Certifying the spin gap of an acyclic C₁₁H₁₃ cation in the Hubbard model

The neutral parent is C₁₁H₁₃, with the SMILES [CH2]C(C(=C)C=C)=C(C=C)C=C. Its 11 carbons, numbered in that order, have one π orbital each, and the 10 bonds are 1–2–3–4, 5–6, 7–8–9, 10–11, 2–7, 3–5 and 7–10. The Hamiltonian is H = −t Σ hᵢⱼ + U Σ nᵢ↑nᵢ↓, where hᵢⱼ = Σσ (c†ᵢσ cⱼσ + h.c.) hops along a bond. Here t = 1 and U = 1.5, so energies are in units of t.

For 10 π electrons in this finite lattice model, E(S) is the lowest energy with total spin S. Which spin lies lowest, and by how much?

Bounds are rounded outwards (lower ones down, upper ones up). Gaps and percentages come from the rounded numbers.

The Hückel levels are ±2.214, ±1.675, ±1 (twice), ±0.539 and 0, so 10 free electrons close a shell below a gap of 0.539. Atom by atom, the frontier orbitals are (0.35, 0.19, −0.34, −0.62, 0.26, 0.47, 0.09, −0.07, −0.13, −0.07, −0.13) at −0.539 and (0.50, 0, 0, 0, 0, 0, −0.50, 0, 0.50, 0, 0.50) at 0. The table has the first four of the six possible spins.

S | multiplets | free electrons | E(S) ≤ (Lanczos vector)
0 | 60,984 | −12.86 | −9.924
1 | 98,010 | −12.32 | −9.538
2 | 45,375 | −10.78 | −8.475
3 | 8,470 | −8.78 | −7.040

The trial states suggest Δ = E(1) − E(0) ≈ 0.386, but a positive lower bound on Δ needs a lower bound on E(1) above −9.924. We minimize ⟨H⟩ over moments for which ⟨A†B⟩ is a positive semidefinite matrix, and verify the dual solution in interval arithmetic. The sector enters as ⟨A†Z⟩ = 0 for Z = Σnᵢ − 10 and the total Sᶻ − S and S⁺, which annihilate a multiplet's top state. Moments are averaged over the symmetry (8↔10, 9↔11). Rung 0 draws A and B from 1, cᵢσ, nᵢ, nᵢ↑nᵢ↓, cᵢ↑cᵢ↓ and the spins Sᵢ, and each later rung adds a family, all together with adjoints, spin-rotated images and i ↔ j.

rung | added | moments | seconds | E(0) ≥ | E(1) ≥ | Δ ≥ | Δ ≤
0 | – | 289 and 528 | 0.7 | −12.858 | −12.319 | −2.395 | 3.320
1 | nᵢ↓cᵢ↑ on the 11 atoms | 404 and 758 | 0.8 | −10.273 | −9.924 | 0.000 | 0.735
2 | Sᶻᵢcⱼ↑ + S⁻ᵢcⱼ↓ on the 10 bonds | 757 and 1492 | 3.7 | −10.061 | −9.683 | 0.241 | 0.523
3 | Sᶻᵢcₖ↑ + S⁻ᵢcₖ↓ on the 12 pairs i, k two bonds apart | 1419 and 2974 | 20 | −9.996 | −9.642 | 0.282 | 0.458
4 | c†ⱼ↓cᵢ↑cᵢ↓ on the 10 bonds | 2116 and 4434 | 52 | −9.987 | −9.621 | 0.303 | 0.449

Rung 2 is the first to prove Δ > 0 at these digits, and the last bracket is 38% as wide as the expected gap. For the other spins, rung 1 without the condition on S⁺ gives E(S) ≥ −8.930 for all S ≥ 2. So the ground state is a singlet, and these bounds put every other spin at least 0.303 higher. The differences of each rung's two lower bounds, 0.349, 0.378, 0.354 and 0.366 from rung 1 on, are only estimates. At rung 2, a rotation-invariant mixture with only ⟨S²⟩ ≥ 2 has 757 moments and gives E(1) ≥ −10.061, a loss of 0.378. Keeping Sᶻ = 1 but dropping the condition on S⁺ gives −9.683, with no loss at these digits.

Some uncertified moments at rung 4, beside the symmetry-averaged trial states', are:

moment | S = 0, optimum | S = 0, trial | S = 1, optimum | S = 1, trial
⟨Sᶻ₁⟩ | 0.000 | 0.000 | 0.238 | 0.250
⟨Sᶻ₂⟩ | 0.000 | 0.000 | 0.012 | −0.003
⟨Sᶻ₃⟩ | 0.000 | 0.000 | 0.022 | 0.021
⟨Sᶻ₄⟩ | 0.000 | 0.000 | 0.243 | 0.252
⟨Sᶻ₅⟩ | 0.000 | 0.000 | 0.013 | 0.007
⟨Sᶻ₆⟩ | 0.000 | 0.000 | 0.089 | 0.086
⟨Sᶻ₇⟩ | 0.000 | 0.000 | 0.122 | 0.145
⟨Sᶻ₈⟩ | 0.000 | 0.000 | −0.019 | −0.037
⟨h₁₂⟩ | 1.425 | 1.461 | 1.219 | 1.242
⟨h₂₃⟩ | 0.771 | 0.733 | 0.912 | 0.911
⟨h₂₇⟩ | 0.922 | 0.920 | 0.909 | 0.904
⟨h₃₄⟩ | 1.526 | 1.575 | 1.190 | 1.190
⟨h₃₅⟩ | 0.829 | 0.800 | 0.960 | 0.938
⟨h₅₆⟩ | 1.692 | 1.714 | 1.537 | 1.567
⟨h₇₈⟩ | 1.001 | 0.984 | 1.005 | 0.987
⟨h₈₉⟩ | 1.565 | 1.589 | 1.522 | 1.564
electrons per orbital at −1.000 | 1.933 | 1.938 | 1.901 | 1.933
electrons per orbital at −0.539 | 1.819 | 1.901 | 1.065 | 0.998
electrons per orbital at 0.000 | 0.153 | 0.056 | 0.927 | 0.989
electrons per orbital at 0.539 | 0.088 | 0.086 | 0.115 | 0.055

For other values of U the first rungs give these lower bounds on Δ.

U | E(0) ≤ | E(1) ≤ | difference | rung 1 | rung 2
1 | −10.786 | −10.360 | 0.426 | 0.224 | 0.354
2 | −9.168 | −8.816 | 0.352 | −0.212 | 0.126
4 | −6.997 | −6.749 | 0.248 | −0.849 | −0.245
8 | −4.969 | −4.831 | 0.138 | −1.381 | −0.544
16 | −3.647 | −3.580 | 0.067 | −1.637 | −0.659